The magnetization curve of a spin-(3/2, ½) Heisenberg strip with two sites, two triangles and four squares per cell

Each cell n ∈ ℤ has spins aₙ and bₙ of lengths 3/2 and ½ (ħ = 1), and

H = H₀ − h Sᶻ_total, with H₀ = Σₙ [aₙ·bₙ + aₙ·aₙ₊₁ + bₙ·bₙ₊₁ + aₙ·bₙ₊₁ + bₙ·aₙ₊₂].

Bound M, the ground state's Sᶻ per cell, for h ≥ 0.

Bounds on energies, M and h are rounded outwards (lower ones down, upper ones up). Widths come from the printed bounds.

Let e(h) be the ground-state energy per cell. At h = 5.25, the translates of

K = 0.24 a₁·b₁ + 0.76 a₂·b₂ + 0.68 a₁·a₂ + 0.32 a₂·a₃ + b₁·b₂ + a₁·b₂ + b₁·a₃ − 1.82 aᶻ₁ − 2.17 aᶻ₂ − 1.26 aᶻ₃ − 2.68 bᶻ₁ − 2.57 bᶻ₂

add up to H. The lowest sectors of K begin at −7.069 for total Sᶻ = 3/2 (38 states), −7.452 for 5/2 (25), −7.4632 for 7/2 (13) and −7.032 for 9/2 (5). So e(5.25) ≥ −7.464.

Below, L ≤ e comes in the same way from clusters of up to seven spins, with the best added operator that cancels between translates. These are separate certificates, which are not printed, and L(5.25) = −7.181 improves on the bound from K. A matrix-product state with ⟨H₀⟩ ≤ ε and magnetization m (both rounded safely) gives e ≤ U = ε − hm, rounded up. Reversing all spins shows that M ≥ 0 for h > 0. A ground state at h is a trial state at h′, so (h′ − h)M ≤ U(h) − L(h′), and the best h′ on each side gives the last column. A cluster certificate proves M = 2 for h > 8.092.

h | ε | m | U | L | proved M
0 | −4.2132 | 0 | −4.2132 | −4.323 | within ±0.21
0.75 | −4.1519 | 0.0979 | −4.2253 | −4.37 | 0 to 0.37
1.5 | −3.9665 | 0.2625 | −4.3602 | −4.514 | 0.02 to 0.54
2.25 | −3.6324 | 0.4405 | −4.6235 | −4.767 | 0.16 to 0.72
3 | −3.1576 | 0.6213 | −5.0215 | −5.163 | 0.33 to 0.91
3.75 | −2.5346 | 0.8058 | −5.5563 | −5.7 | 0.52 to 1.09
4.5 | −1.7317 | 1 | −6.2317 | −6.373 | 0.71 to 1.27
5.25 | −0.8444 | 1.1813 | −7.0462 | −7.181 | 0.89 to 1.43
6 | 0.2254 | 1.3714 | −8.003 | −8.132 | 1.09 to 1.58
6.75 | 1.4418 | 1.5622 | −9.103 | −9.184 | 1.29 to 1.77
7.5 | 2.8276 | 1.757 | −10.3499 | −10.428 | 1.55 to 1.87
8.25 | 4.75 | 2 | −11.75 | −11.75 | 2

The trial magnetization rises at every step of this grid until it saturates.

At h = 3.75, the rows 2.25 and 5.25 give (−4.767 + 5.5563)/1.5 ≤ M ≤ (−5.5563 + 7.181)/1.5. That interval depends on the cluster (a run of sites in the order a₁, b₁, a₂, …) as follows. The row a₁…a₃ beats the −7.464 of K on the same cluster, because K has only simple weights and no other added operator.

best of up to three clusters of each length, by the sum of both L | L(2.25) | L(5.25) | M(3.75) | width, as a part of saturation | time
a₁…a₃ | −5.096 | −7.331 | 0.30 to 1.19 | 45% | 0.3 s
b₁…a₄ | −4.885 | −7.233 | 0.44 to 1.12 | 34% | 0.7 s
first table (up to 7 spins) | −4.767 | −7.181 | 0.52 to 1.09 | 29% | 5 s

The rounded table can't prove an exactly flat plateau, but it limits how wide one can be. A state of magnetization M has ⟨H₀⟩ ≥ L + hM for every row of the first table. To be a ground state it must lie at or below every trial energy, which is possible only between the fields listed here for chosen values of M.

M | ⟨H₀⟩ ≥ | lowest h | highest h
0 | −4.323 | 0 | (−3.9665 + 4.323)/0.2625 ≤ 1.36
1 | −1.873 | (−1.873 + 2.5346)/(1 − 0.8058) ≥ 3.40 | (0.2254 + 1.873)/(1.3714 − 1) ≤ 5.65